The ground-state spin of Mn₈ as an 8-site fragment of the face-centred cubic lattice

Sites 1, 2, 4, 5, 7, 8 are Mn³⁺ (s = 2); sites 3, 6 are Mn²⁺ (s = 5/2). H = Σ J Sᵢ·Sⱼ over 12 bonds (model values, cm⁻¹):
J = 10 on 1–4, 2–5, 4–5, 4–7, 4–8, 5–7, 5–8, 7–8
J = −4 on 3–4, 3–7, 5–6, 6–8
Without diagonalizing, which total spin from 0 to 17 has the least energy E(S)? M is the total Sᶻ.

Bounds, including those in the coupled state's steps, are rounded outwards (lower ones down, upper ones up). Differences and the percentage come from the printed bounds.

Lieb–Mattis fails on the loop 3–4–7–3, with its 1 antiferromagnetic bond. A best collinear state turns 2, 3, 4, 7 down and frustrates 4–7, 5–8, for an energy −400 + 2×80 = −240 and |M| = 0.

S(A) sums the spins on the sites A, and a ⊗ b → c gives the sizes of two spins and of their sum. In a coupled state Sᵢ acts as gᵢS(A) (projection theorem), with g = 1 at first. Joining A to B adds the energy K times the product S(A)·S(B), where K = Σ J gᵢgⱼ over the bonds between them:
  Align S(3,4) to 9/2: g = 4/9 for s = 2 and 5/9 for s = 5/2, inner bonds −4×5 = −20.
  Align S(5,6) to 9/2: g = 4/9 for s = 2 and 5/9 for s = 5/2, inner bonds −4×5 = −20.
  S₁ with S(3,4), 2 ⊗ 9/2 → 5/2: product (8.75 − 6 − 24.75)/2 = −11, K = 10×(4/9) = 40/9, energy −440/9; g scales by (6 − 11)/8.75 = −4/7 and 11/7.
  S(1,3,4) with S₇, 5/2 ⊗ 2 → 9/2: product (24.75 − 8.75 − 6)/2 = 5, K = −4×(55/63) + 10×(44/63) = 220/63, energy 1100/63; g scales by (8.75 + 5)/24.75 = 5/9 and 4/9.
  S(1,3,4,7) with S₈, 9/2 ⊗ 2 → 5/2: product (8.75 − 24.75 − 6)/2 = −11, K = 10×(220/567) + 10×(4/9) = 4720/567, energy < −91.569; g scales by (24.75 − 11)/8.75 = 11/7 and −4/7.
  S₂ with S(5,6), 2 ⊗ 9/2 → 5/2: product (8.75 − 6 − 24.75)/2 = −11, K = 10×(4/9) = 40/9, energy −440/9; g scales by (6 − 11)/8.75 = −4/7 and 11/7.
  S(1,3,4,7,8) with S(2,5,6), 5/2 ⊗ 5/2 → 0: product (0 − 8.75 − 8.75)/2 = −8.75, K = 10×(2420/3969)×(44/63) + 10×(44/63)×(44/63) + 10×(−4/7)×(44/63) − 4×(−4/7)×(55/63) > 7.1407, energy < −62.481.
So min E ≤ −2×20 − 2×440/9 + 1100/63 − 91.569 − 62.481 < −274.36, with S = 0. A matrix-product state certifies E(0) ≤ −280.29. Any sector with a lower bound above that is out.

Split H − 30M into solvable pieces, whose minima add up to a lower bound. M′ is a piece's own M:
  10 S₁·S₄ − 10M′ is least at 2 ⊗ 2 → 0: 10×(−6) − 10×0 = −60; likewise S₂·S₅
  −4 S₃·S₄ is least at 5/2 ⊗ 2 → 9/2: 4×(−5) = −20; likewise S₅·S₆
  −4 S₃·S₇ is least at 5/2 ⊗ 2 → 9/2: 4×(−5) = −20; likewise S₆·S₈
  5 S(4,5,7,8)² − 20M′ is least at spin 1: 5×2 − 20×1 = −10
The pieces' fields total 10 on 1, 2; 0 on 3, 6; 20 + 10 = 30 on 4, 5; 20 on 7, 8. The field missing on single spins costs at most 2×20×2 + 2×30×(5/2) + 2×10×2 = 270. Subtract the squares' s(s+1) terms, 120. The sum is −2×60 − 2×20 − 2×20 − 10 − 270 − 120 = −600, so at M = S, E(S) ≥ −600 + 30S. That reaches −280.29 at S ≈ 10.66, and excludes S ≥ 11.

A moment bound minimizes ⟨H⟩ requiring only ⟨O†O⟩ ≥ 0 for spin polynomials O of a given degree (at degree 3, scalars and vectors on connected sites), and that S² acts as S(S+1) in the moments used. Optimality adds two facts about a sector's lowest state: ⟨[H, Sᵢ·Sⱼ×Sₖ]⟩ = 0, and ⟨[O, [H, O]]⟩ ≥ 0 for O = Σ c Sᵢ·Sⱼ. Certified bounds on E(S) (costs are for S = 0), with a dash where one wasn't run:
S | multiplets | degree 1 (16 moments, <0.1 s) ≥ | degree 2 (230, 0.1 s) ≥ | + optimality (230, 0.3 s) ≥ | + degree 3 (994, 3 s) ≥ | trial ≤
0 | 1325 | −355.94 | −281.15 | −280.90 | −280.32 | −280.29
1 | 3785 | −354.73 | −280.17 | −279.95 | −279.15 | −279.09
2 | 5720 | −352.30 | −278.06 | – | – | –
3 | 6910 | −348.61 | −274.78 | – | – | –
4 | 7285 | −343.61 | −270.25 | – | – | –
5 | 6925 | −337.22 | −264.39 | – | – | –
6 | 6025 | −329.34 | −257.07 | – | – | –
7 | 4831 | −319.82 | −248.08 | – | – | –
8 | 3577 | −308.47 | −237.05 | – | – | –
9 | 2443 | −295.02 | −223.27 | – | – | –
10 | 1534 | −279.03 | – | – | – | –
The spins not listed are already excluded.

Degree 1 removes S = 10; degree 2 removes S = 1 to 9. E(0) is enclosed to 0.03 cm⁻¹ (0.011% of 280.29). So the ground state has S = 0, as the collinear state suggests. The lowest level of another spin lies between −279.15 + 280.29 = 1.14 and −279.09 + 280.32 = 1.23 cm⁻¹ higher.

Uncertified, symmetrized ⟨Sᵢ·Sⱼ⟩ at S = 0 in the last relaxation (trial state in brackets), for one bond of each symmetry class: −5.13 (−5.13) on 1–4, 4.75 (4.75) on 3–4, 4.72 (4.72) on 3–7, −3.92 (−3.92) on 4–5, 3.48 (3.49) on 4–7, −4.15 (−4.15) on 4–8, −4.94 (−4.94) on 7–8.